Band minimum with Rashba spin–orbit coupling, in a rectangular lattice with plane group p2mm

A spin-½ particle in the infinite plane has H = p² + 0.3 p₁σy − 0.3 p₂σx + V, where p₁ and p₂ are the components of −i∇ along ∇x and across it (on the side of ∇y), and

V = −0.3 C₁ − 0.2 C₂ + 0.2 C₃
C₁ = cos y
C₂ = cos x cos y
C₃ = cos 2y

The coordinates are the phases bᵢ·r of the cell's reciprocal basis, so ∇² = ∂x² + 0.5∂y², with energies in units of ħ²b₁²/2m. Reciprocal vectors G = (h, j) have integer entries, and |G|² = h² + 0.5j². Bound its least energy E₁ over all Bloch vectors.

Bounds are rounded outwards (lower ones down, upper ones up), and squared distances are rounded up. Percentages come from the printed numbers.

Term by term V ≥ −(0.3×1 + 0.2×1 + 0.2×1) = −0.7, and subdividing the cell proves V ≥ v = −0.357. First bound E₀, the least energy of p² + V, whose eigenfunction is positive and so fully symmetric.

function | t = p² | mean square
f₁ = 1 | 0 | 1
f₂ = cos y | 0.5 | 1/2
f₃ = cos x | 1 | 1/2
f₄ = cos x cos y | 1.5 | 1/4
f₅ = cos 2y | 2 | 1/2
f₆ = cos x cos 2y | 3 | 1/4
f₇ = cos 3y | 4.5 | 1/2

C₁f₁ = f₂
C₂f₁ = f₄
C₃f₁ = f₅
Vf₁ = −0.3 f₂ − 0.2 f₄ + 0.2 f₅
C₁f₂ = (1/2) f₁ + (1/2) f₅
C₂f₂ = (1/2) f₃ + (1/2) f₆
C₃f₂ = (1/2) f₂ + (1/2) f₇
Vf₂ = −0.15 f₁ + 0.1 f₂ − 0.1 f₃ − 0.15 f₅ − 0.1 f₆ + 0.1 f₇

Orthogonal to f₁ and f₂, p² + V ≥ t + v ≥ 1 − 0.357 = 0.643. So E = −0.082 is a lower bound if the Schur complement of p² + V − E on f₁ and f₂ is nonnegative. Each other function lowers that by at most the product of its couplings over t + v − E, which leaves [[a, b], [b, c]], with
a = 0.082 − 0.01/1.225 − 0.02/1.725 ≥ 0.0622
c = 0.341 − 0.005/0.725 − 0.01125/1.725 − 0.0025/2.725 − 0.005/4.225 ≥ 0.3254
|b| = |−0.15 + 0.015/1.725| ≤ 0.1414
As a > 0 and ac ≥ b², E₀ ≥ −0.082. From above, f₁ + u f₂ has energy (−0.3 u + 0.3 u²)/(1 + 0.5 u²), and u = 0.45 gives E₀ ≤ −0.067. More functions give −0.07855 ≤ E₀ ≤ −0.07854.

Without V the least energy is min [p² − 0.3 |p|] = −0.0225, so E₁ ≥ −0.3795. Multiplying the minimizing spinor plane wave by that eigenfunction gives E₁ ≤ E₀ − 0.0225 ≤ −0.1010. Completing squares, H = (p₁ + 0.15σy)² + (p₂ − 0.15σx)² − 0.045 + V. A gauge field, even a matrix one, can't bring the kinetic energy below that of the spinor's modulus, so this diamagnetic inequality gives E₁ ≥ E₀ − 0.045 ≥ −0.1236. Or give a share s of p² to the spin terms and the rest to V, and add the two parts' least energies. These rows include the best of s = 0.1, 0.2, …, 0.9:

s | spin part ≥ | lattice part ≥ | E₁ ≥
0.2 | −0.1125 | −0.0912 | −0.2037
0.4 | −0.0563 | −0.1085 | −0.1648
0.6 | −0.0375 | −0.1340 | −0.1715

V's symmetries, with the spin turned to match, and time reversal leave 1/4 of the zone, a quadrilateral with corners Γ = (0, 0), Y = (0, 1/2), X = (1/2, 0) and S = (1/2, 1/2). Keep 86 spinor waves, and use H ≥ p² − 0.3 |p| − 0.357 on the rest, with |p| ≥ |G| − max |k|, in a Schur complement at energy 0.4, to get a lower matrix. Cut the domain into cells, and let μ be the lower matrix's least eigenvalue at k, which is at most the lowest band there. For any point c, μ − |k − c|² is concave in k, so its least value at the corners bounds the whole cell. With rounded entries, eight triangles give E₁ ≥ −0.1137:

corners | μ there | c | squared distance to c | least difference
Γ, (0, 1/4), (1/8, 1/8) | −0.0885, −0.1011, −0.1080 | (0.08, 0.17) | 0.0209, 0.0096, 0.0031 | −0.1111
Γ, (1/4, 0), (1/8, 1/8) | −0.0885, −0.0984, −0.1080 | (0.14, 0.05) | 0.0209, 0.0134, 0.0031 | −0.1118
(0, 1/4), Y, (1/4, 1/4) | −0.1011, −0.0792, −0.0904 | (0.1, 0.29) | 0.0108, 0.0321, 0.0233 | −0.1137
(1/8, 1/8), (0, 1/4), (1/4, 1/4) | −0.1080, −0.1011, −0.0904 | (0.1, 0.21) | 0.0043, 0.0108, 0.0233 | −0.1137
(1/8, 1/8), (1/4, 0), (1/4, 1/4) | −0.1080, −0.0984, −0.0904 | (0.16, 0.09) | 0.0019, 0.0122, 0.0209 | −0.1113
(1/4, 0), X, (1/4, 1/4) | −0.0984, 0.0114, −0.0904 | (0.25, 0.09) | 0.0041, 0.0666, 0.0128 | −0.1032
(1/4, 1/4), Y, S | −0.0904, −0.0792, 0.0358 | (0.14, 0.36) | 0.0182, 0.0294, 0.1394 | −0.1086
(1/4, 1/4), X, S | −0.0904, 0.0114, 0.0358 | (1/4, 1/4) | 0, 0.0938, 0.0938 | −0.0904

Ritz's value at about (0.146, 0), found by the bisection below, gives E₁ ≤ −0.108895. The slack is the distance to the best upper bound, as a share of E₀ − E₁ ≈ 0.0304. Now bisect the worst cell repeatedly, each half keeping its parent's bound if that is better. Here the corner values and distances aren't rounded.

method | E₁ ≥ | slack | time
diamagnetic | −0.1236 | 48% | –
sharing, s = 0.4 | −0.1648 | 184% | –
two triangles | −0.1335 | 81% | 17 ms
eight triangles | −0.1125 | 12% | 0.1 s
30 triangles | −0.108949 | 0.18% | 0.4 s
120 triangles | −0.108897 | 0.0066% | 1.6 s

So −0.108897 ≤ E₁ ≤ −0.108895. At Γ the band is at least −0.0885, so the minimum isn't there. The spin terms gain between 1.34 and 1.35 times what they do without V. At other couplings:

spin–orbit terms times | E₀ − E₁ | without V | a near-best k
0.5 | [0.0077, 0.0078] | 0.0056 | (0.07, 0)
1 | [0.0303, 0.0304] | 0.0225 | (0.15, 0)
1.5 | [0.0670, 0.0671] | 0.0506 | (0.20, 0.18)